A Robin wall in a quartic potential

(a) A particle on x > 0, with ψ′(0) = −(1/4)ψ(0), has H = −d²/dx² + V with V = x⁴/4 + 2x² − 2x (ħ²/2m = 1). Enclose its lowest energy E₀.
(b) As in (a), with V = 4x⁴ + 2x² − 2x.

Bounds are rounded outwards (lower ones down, upper ones up). Gaps and percentages come from the rounded numbers as printed.

(a) The energy is ∫(ψ′² + Vψ²) − (1/4)ψ(0)². Completing the square with any W gives ∫((ψ′ + Wψ)² + Uψ²), with U = V + W′ − W², plus a boundary term. The boundary term is (W(0) − 1/4)ψ(0)², so W(0) = 1/4 gives E₀ ≥ inf U.

For W = 1/4, U = x⁴/4 + 2x² − 2x − 1/16, and
  U + 9/16 = x⁴/4 + 2x² − 2x + 1/2 = 2(x − 1/2)² + x⁴/4 ≥ 0
so E₀ ≥ −9/16 > −0.563.

With W = 1/4 + ax, inf U is largest near a = 0.710. For W = 1/4 + x/2, U = x⁴/4 + 2x² − 2x + 1/2 − (x²/4 + x/4 + 1/16), and
  U + 13/50 = x⁴/4 + 7x²/4 − 9x/4 + 279/400 = x(x − 1/2)²(x/4 + 1/4) + (31/16)(x − 3/5)² + x/80 ≥ 0
so E₀ ≥ −13/50 = −0.26.

With W = 1/4 + ax + bx², inf U is largest near a = 0.511 and b = 0.455. For W = 1/4 + 9x/16 + 7x²/16, U = x⁴/4 + 2x² − 2x + 7x/8 + 9/16 − (49x⁴/256 + 63x³/128 + 137x²/256 + 9x/32 + 1/16), and
  U − 39/500 = (15/256)(x² − 21x/5 + 12/5)² + (3/20)(x − 3/4)² + 1/8000 ≥ 0
so E₀ ≥ 39/500 = 0.078.

Upper bound. In this form of the energy a trial state needs no condition at 0. Take ψ = (1 + 2x)φ with φ = e^(−2x), so that ψ′/φ = −4x. Averaging over the normalized φ², ⟨xⁿ⁺¹⟩/⟨xⁿ⟩ = (n + 1)/4, so ⟨x⟩ = 1/4, ⟨x²⟩ = 1/8, ⟨x⁴⟩ = 3/32, ⟨x⁵⟩ = 15/128 and ⟨x⁶⟩ = 45/256. Then
  norm = ⟨4x² + 4x + 1⟩ = 1/2 + 1 + 1 = 5/2
  kinetic = ⟨16x²⟩ = 2
  potential = ⟨x⁶ + x⁵ + 33x⁴/4 − 6x² − 2x⟩ = 45/256 + 15/128 + 99/128 − 3/4 − 1/2 = −47/256
Also ψ(0)²/∫φ² = 4, so E₀ ≤ (2 − 47/256 − 1)/(5/2) = 209/640 < 0.327.

Take ψ = (1 + 5x/2 + 6x²)φ with φ = e^(−3x), so that ψ′/φ = −18x² + 9x/2 − 1/2. Averaging over the normalized φ², ⟨xⁿ⁺¹⟩/⟨xⁿ⟩ = (n + 1)/6, so ⟨x⟩ = 1/6, ⟨x²⟩ = 1/18, ⟨x³⟩ = 1/36, ⟨x⁴⟩ = 1/54, ⟨x⁵⟩ = 5/324, ⟨x⁶⟩ = 5/324, ⟨x⁷⟩ = 35/1944 and ⟨x⁸⟩ = 35/1458. Then
  norm = ⟨36x⁴ + 30x³ + 73x²/4 + 5x + 1⟩ = 2/3 + 5/6 + 73/72 + 5/6 + 1 = 313/72
  kinetic = ⟨324x⁴ − 162x³ + 153x²/4 − 9x/2 + 1/4⟩ = 6 − 9/2 + 17/8 − 3/4 + 1/4 = 25/8
  potential = ⟨9x⁸ + 15x⁷/2 + 1225x⁶/16 − 43x⁵/4 − 93x⁴/4 − 53x³/2 − 8x² − 2x⟩ = 35/162 + 175/1296 + 6125/5184 − 215/1296 − 31/72 − 53/72 − 4/9 − 1/3 = −2995/5184
Also ψ(0)²/∫φ² = 6, so E₀ ≤ (25/8 − 2995/5184 − 3/2)/(313/72) = 5429/22536 < 0.241.

So 0.078 ≤ E₀ ≤ 0.241, a gap of 22% of the height above the sum of min V and the bare contact level (0.756). Numerically (uncertified) E₀ ≈ 0.2073. On the same scale the lower bounds −0.563, −0.260 and 0.078 miss it by 102%, 62% and 17%, and the upper bounds 0.327 and 0.241 by 16% and 4.5%.

(b) The boundary term is (W(0) − 1/4)ψ(0)², so W(0) = 1/4 gives E₀ ≥ inf U.

For W = 1/4, U = 4x⁴ + 2x² − 2x − 1/16, and
  U + 3/5 = 4x⁴ + 2x² − 2x + 43/80 = (80/43)(x − 43/80)² + 4x⁴ + 6x²/43 ≥ 0
so E₀ ≥ −3/5 = −0.6.

With W = 1/4 + ax, inf U is largest near a = 1.31. For W = 1/4 + x, U = 4x⁴ + 2x² − 2x + 1 − (x² + x/2 + 1/16), and
  U − 1/6 = 4x⁴ + x² − 5x/2 + 37/48 = (x − 1/2)²(4x² + 4x + 1) + 3(x − 5/12)² ≥ 0
so E₀ ≥ 1/6 > 0.166.

With W = 1/4 + ax + bx², inf U is largest near a = 0.954 and b = 1.33. For W = 1/4 + 19x/20 + 13x²/10, U = 4x⁴ + 2x² − 2x + 13x/5 + 19/20 − (169x⁴/100 + 247x³/100 + 621x²/400 + 19x/40 + 1/16), and
  U − 71/80 = 231x⁴/100 − 247x³/100 + 179x²/400 + x/8 = x(x − 5/8)²(231x/100 + 1961/16000) + (4719/16000)x(x − 45/88)² ≥ 0
so E₀ ≥ 71/80 > 0.887.

Upper bound. Take ψ = (1 + 4x)φ with φ = e^(−3x), so that ψ′/φ = 1 − 12x. Averaging over the normalized φ², ⟨xⁿ⁺¹⟩/⟨xⁿ⟩ = (n + 1)/6, so ⟨x⟩ = 1/6, ⟨x²⟩ = 1/18, ⟨x³⟩ = 1/36, ⟨x⁴⟩ = 1/54, ⟨x⁵⟩ = 5/324 and ⟨x⁶⟩ = 5/324. Then
  norm = ⟨16x² + 8x + 1⟩ = 8/9 + 4/3 + 1 = 29/9
  kinetic = ⟨144x² − 24x + 1⟩ = 8 − 4 + 1 = 5
  potential = ⟨64x⁶ + 32x⁵ + 36x⁴ − 16x³ − 14x² − 2x⟩ = 80/81 + 40/81 + 2/3 − 4/9 − 7/9 − 1/3 = 16/27
Also ψ(0)²/∫φ² = 6, so E₀ ≤ (5 + 16/27 − 3/2)/(29/9) = 221/174 < 1.271.

Take ψ = (1 + 3x + 12x²)φ with φ = e^(−4x), so that ψ′/φ = −48x² + 12x − 1. Averaging over the normalized φ², ⟨xⁿ⁺¹⟩/⟨xⁿ⟩ = (n + 1)/8, so ⟨x⟩ = 1/8, ⟨x²⟩ = 1/32, ⟨x³⟩ = 3/256, ⟨x⁴⟩ = 3/512, ⟨x⁵⟩ = 15/4096, ⟨x⁶⟩ = 45/16384, ⟨x⁷⟩ = 315/131072 and ⟨x⁸⟩ = 315/131072. Then
  norm = ⟨144x⁴ + 72x³ + 33x² + 6x + 1⟩ = 27/32 + 27/32 + 33/32 + 3/4 + 1 = 143/32
  kinetic = ⟨2304x⁴ − 1152x³ + 240x² − 24x + 1⟩ = 27/2 − 27/2 + 15/2 − 3 + 1 = 11/2
  potential = ⟨576x⁸ + 288x⁷ + 420x⁶ − 120x⁵ − 74x⁴ − 54x³ − 10x² − 2x⟩ = 2835/2048 + 2835/4096 + 4725/4096 − 225/512 − 111/256 − 81/128 − 5/16 − 1/4 = 2379/2048
Also ψ(0)²/∫φ² = 8, so E₀ ≤ (11/2 + 2379/2048 − 2)/(143/32) = 9547/9152 < 1.044.

So 0.887 ≤ E₀ ≤ 1.044, a gap of 11% of the height above the sum of min V and the bare contact level (1.40). Numerically (uncertified) E₀ ≈ 0.9440. On the same scale the lower bounds −0.600, 0.166 and 0.887 miss it by 110%, 56% and 4.1%, and the upper bounds 1.271 and 1.044 by 23% and 7.1%.